Three strictly correlated electrons in a dot of 11 squares

In the continuous plane, the density ρ is constant on unit squares, listed with their lowest corners: A (1,0) 0.1, B (2,0) 0.2, C (1,1) 0.2, D (2,1) 0.4, E (0,2) 0.1, F (1,2) 0.4, G (2,2) 0.4, H (3,2) 0.2, J (1,3) 0.5, K (2,3) 0.2, L (1,4) 0.3. Pairs at distance d repel with w = 1/d. V is the least mean repulsion of any plan, a joint distribution of the 3 positions with density ρ.

Bounds on V are rounded outwards (lower ones down, upper ones up). Gaps come from the printed numbers.

With ∫rρ = (6, 7.6) and ∫r²ρ = 36.80, the mean d² of a pair is at most (36.80 − 93.76/3) ≈ 5.55, which would need a fixed centre of mass. As w is falling and convex in d², V ≥ 1.273.

A plan on cell centres becomes a continuous one, with the same distances, when all particles slide together across their cells. This one gives V ≤ 1.556:
probability | cells | d² | repulsion, rounded
0.1 | AGJ | 5, 9, 2 | 0.4472 + 0.3333 + 0.7071 = 1.4876
0.2 | BGJ | 4, 10, 2 | 0.5000 + 0.3162 + 0.7071 = 1.5233
0.1 | CGJ | 2, 4, 2 | 0.7071 + 0.5000 + 0.7071 = 1.9142
0.1 | CHJ | 5, 4, 5 | 0.4472 + 0.5000 + 0.4472 = 1.3944
0.1 | DEK | 5, 4, 5 | 0.4472 + 0.5000 + 0.4472 = 1.3944
0.1 | DFK | 2, 4, 2 | 0.7071 + 0.5000 + 0.7071 = 1.9142
0.2 | DFL | 2, 10, 4 | 0.7071 + 0.3162 + 0.5000 = 1.5233
0.1 | FHL | 4, 4, 8 | 0.5000 + 0.5000 + 0.3536 = 1.3536

For a lower bound, take any plan and round each coordinate up or down at random, independently and without bias, to a mesh of spacing h. That adds a variance of h²/6 on average, so if w″ ≤ κ the repulsion rises by at most κh²/6 for each pair and axis, or κh² in all. Lowering 1/d to (3c² − d²)/(2c³) for d < c makes κ = 2/c³. Whatever the plan, each cell's weight goes equally to its corners, giving node occupations m. So for any potential u on the nodes, the rounded plan costs at least the mesh bound, Σmu + min(repulsion − Σu), minimized over all their configurations. For h = 1 and c = 2.3, with an optimal u rounded:
y = 0, x = 1, 2, 3: m = 0.025, 0.075, 0.05; u = 0, 0.034, 0
y = 1, x = 1, 2, 3: m = 0.075, 0.225, 0.15; u = 0.219, 0.295, 0.219
y = 2, x = 0, 1, 2, 3, 4: m = 0.025, 0.175, 0.35, 0.25, 0.05; u = 0.143, 0.391, 0.497, 0.391, 0.143
y = 3, x = 0, 1, 2, 3, 4: m = 0.025, 0.25, 0.375, 0.2, 0.05; u = 0.157, 0.404, 0.497, 0.391, 0.143
y = 4, x = 1, 2, 3: m = 0.2, 0.25, 0.05; u = 0.233, 0.309, 0.219
y = 5, x = 1, 2: m = 0.075, 0.075; u = 0, 0.034
Rounded down, Σmu is 0.9830 and the minimum is 0.2901, with particles at (1, 2), (3, 2) and (2, 4).

Finer meshes, with upper bounds from sliding plans across cells of side h (the best of which stands for V in gap/V), give
h | nodes | c | mesh bound | κh², rounded up | V ≥ | V ≤ | gap/V | time
1 | 21 | 2.3 | 1.273 | 0.165 | 1.108 | 1.556 | 31% | 0.02 s
1/2 | 63 | 1.9 | 1.388 | 0.073 | 1.315 | 1.481 | 11% | 0.05 s
1/3 | 127 | 1.8 | 1.412 | 0.039 | 1.373 | 1.466 | 6.4% | 0.3 s
1/4 | 213 | 1.7 | 1.429 | 0.026 | 1.403 | 1.460 | 3.9% | 1 s
1/6 | 451 | 1.7 | 1.432 | 0.012 | 1.420 | 1.456 | 2.5% | 10 s

Averages over the finest plan (uncertified):
one electron in | the others' centre | nearest neighbour
A, around (1.5, 0.5) | (2.0, 2.9) | 2.2
B, around (2.5, 0.5) | (1.8, 3.1) | 2.1
C, around (1.5, 1.5) | (2.3, 3.0) | 1.8
D, around (2.5, 1.5) | (1.7, 3.3) | 1.8
E, around (0.5, 2.5) | (2.3, 2.6) | 1.9
F, around (1.5, 2.5) | (2.4, 2.8) | 1.7
G, around (2.5, 2.5) | (1.6, 2.3) | 1.7
H, around (3.5, 2.5) | (1.6, 2.6) | 1.9
J, around (1.5, 3.5) | (2.3, 1.8) | 1.7
K, around (2.5, 3.5) | (1.7, 2.1) | 1.7
L, around (1.5, 4.5) | (2.2, 2.0) | 2.0